An acceptor in a spherical valence band under uniaxial strain

The Luttinger parameters are γ₁ = 1 and γ₂ = γ₃ = 0.1. With spin-3/2 matrices J, in effective atomic units, H = 0.625p² − 0.1(p·J)² + 0.25J_z² − 1/r. Enclose E, the lowest level with F_z = L_z + J_z = 5/2 and odd parity, in the 3D continuum.

Bounds are rounded outwards (lower ones down, upper ones up). Gaps and percentages come from the printed numbers.

The bands' inverse masses are 0.8 and 1.2. At p = 0 the states J_z = 3/2, 1/2, −1/2, −3/2 have energies 0.5625, 0.0625, 0.0625 and 0.5625, so the lowest edge is E₀ = 0.0625. The kinetic energy is ½p·Gp for a 12×12 matrix G, whose symmetric choice has eigenvalues 0.6 (×4), 1.1 (×6) and 1.5 (×2). The momenta commute, so 0.2iε_abc J_c can be added to G_ab for free, which makes them 0.8 (×10) and 2 (×2).

The kinetic energy is at least 0.4p², and the sector's lowest Coulomb level has n = 2, so E ≥ −1/(2·0.8·2²) + 0.0625 ≥ −0.09375. From above, the trial function r e^(−λr) with nℓ, m, spin = 2p, 1, 3/2 has ⟨H⟩ = 0.52λ² − 0.5λ + 0.5625, and λ = 0.48 gives E ≤ 0.44231.

To prove E ≥ ε, show that H − ε has no negative eigenvalue. For a share t of the kinetic energy, write H − ε = [t(p² + λ²)/2 − 1/r] + W. The bracket is diagonal in the Sturmians, which are Coulomb functions with the common exponent λ and ⟨1/r⟩ = 1. Its entries are tλn − 1, with n = radial nodes + ℓ + 1, so only the first few are negative. W is a sum of squares ‖Xψ‖². Projecting each Xψ on a few Sturmians can only lower it, and leaves a finite matrix (Bazley–Fox).

Take t = 0.79, λ = 0.58 and ε = −0.07038, so that W = ½p·(G − 0.79)p + diag(0.500002, 0.000002, 0.000002, 0.500002). Drop the last term, which is positive. Let c₁ to c₆ be ψ's coefficients on (nℓ, m, spin) = (2p, 1, 3/2), (3p, 1, 3/2), (4p, 1, 3/2), (4f, 3, −1/2), (4f, 2, 1/2), (4f, 1, 3/2). The bracket is nonnegative on all others, and on these it gives
  −0.0836c₁² + 0.3746c₂² + 0.8328c₃² + 0.8328c₄² + 0.8328c₅² + 0.8328c₆².
Projected on n ≤ 3, the term in p·(G − t)p adds
  0.1212(c₁ + 0.007979c₂ − 0.3112c₃ + (45√3/94)c₄ − (45√2/94)c₅ + (9√15/94)c₆)²
  + 0.002892(c₂ + (√10/5)c₃ − (4√3/25)c₄ + (4√2/25)c₅ − (4√15/125)c₆)²
  + 0.001450(c₃)²
  + 0.007830(c₄ − (4√6/27)c₅ + (4√5/45)c₆)²
  + 0.005639(c₅ − (4√30/175)c₆)²
  + 0.004648(c₆)².
The sum has the diagonal 0.0376, 0.377, 0.847, 0.924, 0.895, 0.855. Eliminating c₆ down to c₁ gives the pivots 0.855, 0.894, 0.917, 0.845, 0.377, 0.018. With no negative pivots, E ≥ −0.07038.

Now every square is projected on n ≤ N + 1 and ℓ ≤ max ℓ + 1. The upper bound is Rayleigh–Ritz's on n ≤ N, with its own λ, and both are checked in interval arithmetic.
N | max ℓ | functions | λ | t | lower | upper | gap/binding | seconds, given λ
2 | 1 | 1 | 0.4 | 0.68 | 0.008 | 0.45 | 13 | 0.09
3 | 2 | 2 | 0.3 | 0.79 | 0.023 | 0.45 | 13 | 0.1
4 | 3 | 6 | 0.3 | 0.76 | 0.02790 | 0.02909 | 0.035 | 0.1
6 | 5 | 18 | 0.3 | 0.74 | 0.028752 | 0.0287841 | 9.5e-4 | 0.1
8 | 6 | 34 | 0.4 | 0.42 | 0.02877478 | 0.0287773 | 7.5e-5 | 0.1
11 | 7 | 74 | 0.4 | 0.42 | 0.028775607 | 0.028775700 | 2.8e-6 | 0.1
15 | 8 | 122 | 0.5 | 0.26 | 0.0287756781 | 0.0287756874 | 2.8e-7 | 0.2
The binding energy obeys 0.0337243126 ≤ E₀ − E ≤ 0.0337243219, and relative gaps use its lower end. The earlier lower bounds fall short of the best upper one by 363% (heaviest mass) and 294% (the worked projection).

The best Ritz function's moments (uncertified), with the first trial's in brackets, are ⟨1/r⟩ ≈ 0.0678 (0.240), ⟨r⟩ ≈ 16.6 (5.21), ⟨p²⟩ ≈ 0.0737 (0.230), ⟨J_z⟩ ≈ −0.499 (1.50) and ⟨J_z²⟩ ≈ 0.251 (2.25). The weights of ℓ = 1, 3 and 5 are 2.6e-4, 0.9966 and 0.0031.

Varying the coefficient of J_z²:
coefficient of J_z² | E₀ | binding at least | at most
0 | 0 | 0.125682 | 0.125694
0.125 | 0.03125 | 0.033936 | 0.033937
0.25 | 0.0625 | 0.033724 | 0.033725
0.5 | 0.125 | 0.033642 | 0.033645
1 | 0.25 | 0.033605 | 0.033608

The sector's lowest level of H + gJ_z² is concave in g, and its slope is the mean ⟨J_z²⟩. So the chords between lower bounds at ±g and E ≤ 0.0287756874 enclose that mean.
g | lower at g | lower at −g | mean ≥ | ≤
0.07 | 0.0463124397 | 0.0112035062 | 0.25052 | 0.25104
0.007 | 0.0305303871 | 0.0270206539 | 0.250671 | 0.250720
0.0008 | 0.0289762317 | 0.0285751205 | 0.250680 | 0.250709